Ground-state energy in 4 dimensions of matter with the softened repulsion 1/(r² + 1)⁴

Identical classical particles lie in 4 dimensions at mean density 1, with the pair energy v(r) = 1/(r² + 1)⁴. Bound e₀, the infimum of the energy per particle e over all periodic configurations, with any cell and any number of particles in it.

Bounds are rounded outwards (lower ones down, upper ones up). Gaps come from the printed bounds, and shares of the slack are rounded so that they add up.

The potential is a mixture of Gaussians, v = ∫ exp(−τr²) dμ with dμ = τ³ exp(−τ) dτ/Γ(4). Each is positive and has a positive transform, so it contributes at least the larger of 0 and [(π/τ)² − 1]/2. So split v at τ = π into the narrow part s and the wide part w, with ŵ(k) = ∫₀^π (π/τ)² exp(−π²k²/τ) dμ. Poisson summation gives
e = b + ½ Σ n s(r) + ½ Σ m ŵ(k),
where n is the mean number of partners at distance r, m ≥ 0 is the Bragg intensity at |k| > 0 (1 for each reciprocal vector of a lattice), and transforms use exp(−2πik·x). Both sums are nonnegative, as in Onsager's argument, so e₀ ≥ b = [ŵ(0) − w(0)]/2 ≈ (1.350533 − 0.384456)/2, which rounds down to 0.483038.

Crystals, with both sums taken over all shells and their tails bounded:
crystal | first two r (n) | ½ Σ n s | first two k (m) | ½ Σ m ŵ | e, at most
D₄ | 1.189 (24), 1.682 (24) | 0.01989 | 1.189 (24), 1.682 (24) | 0.02128 | 0.52421
A₄* | 1.094 (10), 1.34 (20) | 0.02286 | 1.156 (20), 1.636 (30) | 0.02386 | 0.52976
A₄ | 1.156 (20), 1.636 (30) | 0.0222231 | 1.094 (10), 1.34 (20) | 0.0246494 | 0.52992
ℤ⁴ | 1 (8), 1.414 (24) | 0.034335 | 1 (8), 1.414 (24) | 0.037711 | 0.55509

The sums can't both be small. For any radial Schwartz function g, Σ n g(r) − Σ m ĝ(k) = ĝ(0) − g(0), so g ≤ s and ĝ ≥ −ŵ give Cohn and Kumar's bound e₀ ≥ b + [ĝ(0) − g(0)]/2. One shell, the same in r and k, satisfies this identity for every cubic in x = πr² times e⁻ˣ if x² − 6x + 6 = 0 and n = m = eˣ/(x − 1). The larger root is x = 4.732, so r = 1.2273 and n = 30.42. A cubic can thus gain at most (30.42/2)(0.001170 + 0.001246), which rounds up to 0.0368. With x = πr² and y = πk², the transform takes x, x², x³ times e⁻ˣ to 2 − y, 6 − 6y + y², 24 − 36y + 12y² − y³ times e⁻ʸ. So
g = (−0.0432 + 0.0113x + 0.0246x² − 0.00405x³) e⁻ˣ has
ĝ = (0.0298 − 0.0131y − 0.024y² + 0.00405y³) e⁻ʸ.
Interval arithmetic proves both inequalities for this pair, which gains 0.0365: e₀ ≥ 0.5195.

Optimized polynomials, verified in the same way. Gaps are relative to the correlation energy, 0.2983, by which the upper bound undercuts the 0.8225 of uncorrelated particles. The shells (uncertified) are the first with a weight over 0.001 in the relaxed optimum, the cheapest n, m ≥ 0 that obey Poisson's formula to that degree. No configuration need have them.
degree | r (n) | k (m) | lower bound | gap | seconds
3 | 1.227 (30.4) | 1.227 (30.4) | 0.51977 | 1.5% | 0.07
7 | 1.207 (26.9), 1.938 (101) | 1.207 (26.9), 1.938 (101) | 0.52229 | 0.64% | 0.1
11 | 1.204 (26.5), 1.904 (83.1) | 1.204 (26.5), 1.904 (83.1) | 0.52253 | 0.56% | 0.1
19 | 1.204 (26.4), 1.891 (76.1) | 1.204 (26.4), 1.891 (76.1) | 0.52260 | 0.54% | 0.2
31 | 1.204 (26.4), 1.89 (75.7) | 1.204 (26.4), 1.89 (75.7) | 0.52261 | 0.54% | 0.2
So 0.52261 ≤ e₀ ≤ 0.52421.

On the D₄ crystal, the slack n (s − g)/2 or m (ŵ + ĝ)/2 of the last g is shared as 4.4% at r = 1.189, 38.2% at r = 1.682, 6.7% at r = 2.06, 4.6% at k = 1.189, 38.6% at k = 1.682, 6.7% at k = 2.06 and 0.8% farther out.

With the g of degree 31, Σ n (s − g) is at most twice the gap of 0.00160 in any configuration at least as good as the best crystal here. For r ≤ 0.95, s − g ≥ 0.0057, so a particle averages at most 0.57 partners there, where an ideal gas has 4.0.